Delsarte–Yudin bounds for 42 pure states on ℂP⁷ with the image-screened repulsion 1/r − 1/√(r² + 1)

N = 42 pure states of a system with 8 levels act as classical particles. Unit vectors x and y have the distance r = √(1 − |⟨x,y⟩|²). The energy E sums 1/r − 1/√(r² + 1) over all 861 pairs, and E₀ is its minimum.

Bounds are rounded outwards (lower ones down, upper ones up). Gaps come from the printed bounds.

Write 1/r − 1/√(r² + 1) as f(t), with t = |⟨x,y⟩|². The zonal polynomials of ℂP⁷ are P₁ = (8t − 1)/7, P₂ = (45t² − 18t + 1)/28, P₃ = (220t³ − 165t² + 30t − 1)/84, P₄ = (1001t⁴ − 1144t³ + 396t² − 44t + 1)/210, … By the addition theorem, each structure factor S_k = 1 + (1/21) Σ_pairs P_k(t) is a sum of squares. For h = Σ c_k P_k,
E = 882 c₀ − 21 h(1) + Σ_pairs (f − h) + 21 Σ_(k≥1) c_k S_k,
so E₀ ≥ 882 c₀ − 21 h(1) if h ≤ f and c₁, c₂, … ≥ 0.

Where should h touch f? The uniform moments are ⟨t^j⟩ = 1/8, 1/36, … If S₁ to S_m vanished, a particle's 41 partners would have Σ t^j = 42⟨t^j⟩ − 1 = 17/4, 1/6, … up to j = m. Rule m, the Gauss or Radau quadrature for these sums, puts w partners at each root t of a polynomial. As f's derivatives are nonnegative, its Hermite interpolant there is an h ≤ f. Each has c_k ≥ 0, and proves E₀ ≥ 21 Σ w f. The last column is the rule's own 1 + Σ w P_(m+1)(t), which no real configuration can make negative. All entries are calculated from the unrounded t and w.
m | polynomial | t (w) | f(t) | lower bound | S_(m+1)
1 | 164t − 17 | 0.104 (41) | 0.3301 | 284.1866 | 0.44
At m = 2 the rule needs w = −67 at t = 0. Rule 1 has S₃ = 1.3, S₄ = 0.91, S₅ = 1.0, S₆ = 1.0, S₇ = 0.99, and nothing negative up to k = 12, so by duality those degrees add nothing.

The tangent at t = 0.1 is, to 6 decimals,
h = 0.328616 + 0.394692(t − 0.1)
= 0.289147 + 0.394692t
= 0.338484 + 0.345356 P₁.
Here f − h = (t − 0.1)² f⁽²⁾(ξ)/2 ≥ 0, h(1) = 0.68384 and E₀ ≥ 284.18.

The best of 1000 numerical descents has, numerically, 42 inequivalent sites, with t from 0.035 to 0.153. Its verified energy gives 284.1866 ≤ E₀ ≤ 284.2853. Random positions average 297.56, so the correlation energy (the amount that the upper bound saves) is 13.27. Relative to the correlation energy, the gap is 0.74% at degree 1.

Of the remaining gap of 0.0987, Σ (f − h) supplies 98.4% (all shares are uncertified, and from unrounded values). Here the trial's pairs are assigned to the relaxed optimum's nearest shell in t:
r | partners, relaxed | partners, trial | share of gap
0.947 | 41.0 | 41 | 98.4%
The S_k supply 1.6%. Forbidding P_k at degree 1 adds the last column to the relative gap. A 0 means zero within the solvers' tolerance.
k | c_k | relaxed S_k | trial S_k | share of gap | loss
1 | 0.348 | 0 | 0.00022 | 1.6% | 241%

No slack term can exceed the gap, so a ground state has every r ≥ 0.71 (by interval bounds on the last f − h; the trial's least is 0.921) and S₁ ≤ 0.0987/(21c₁) ≤ 0.014.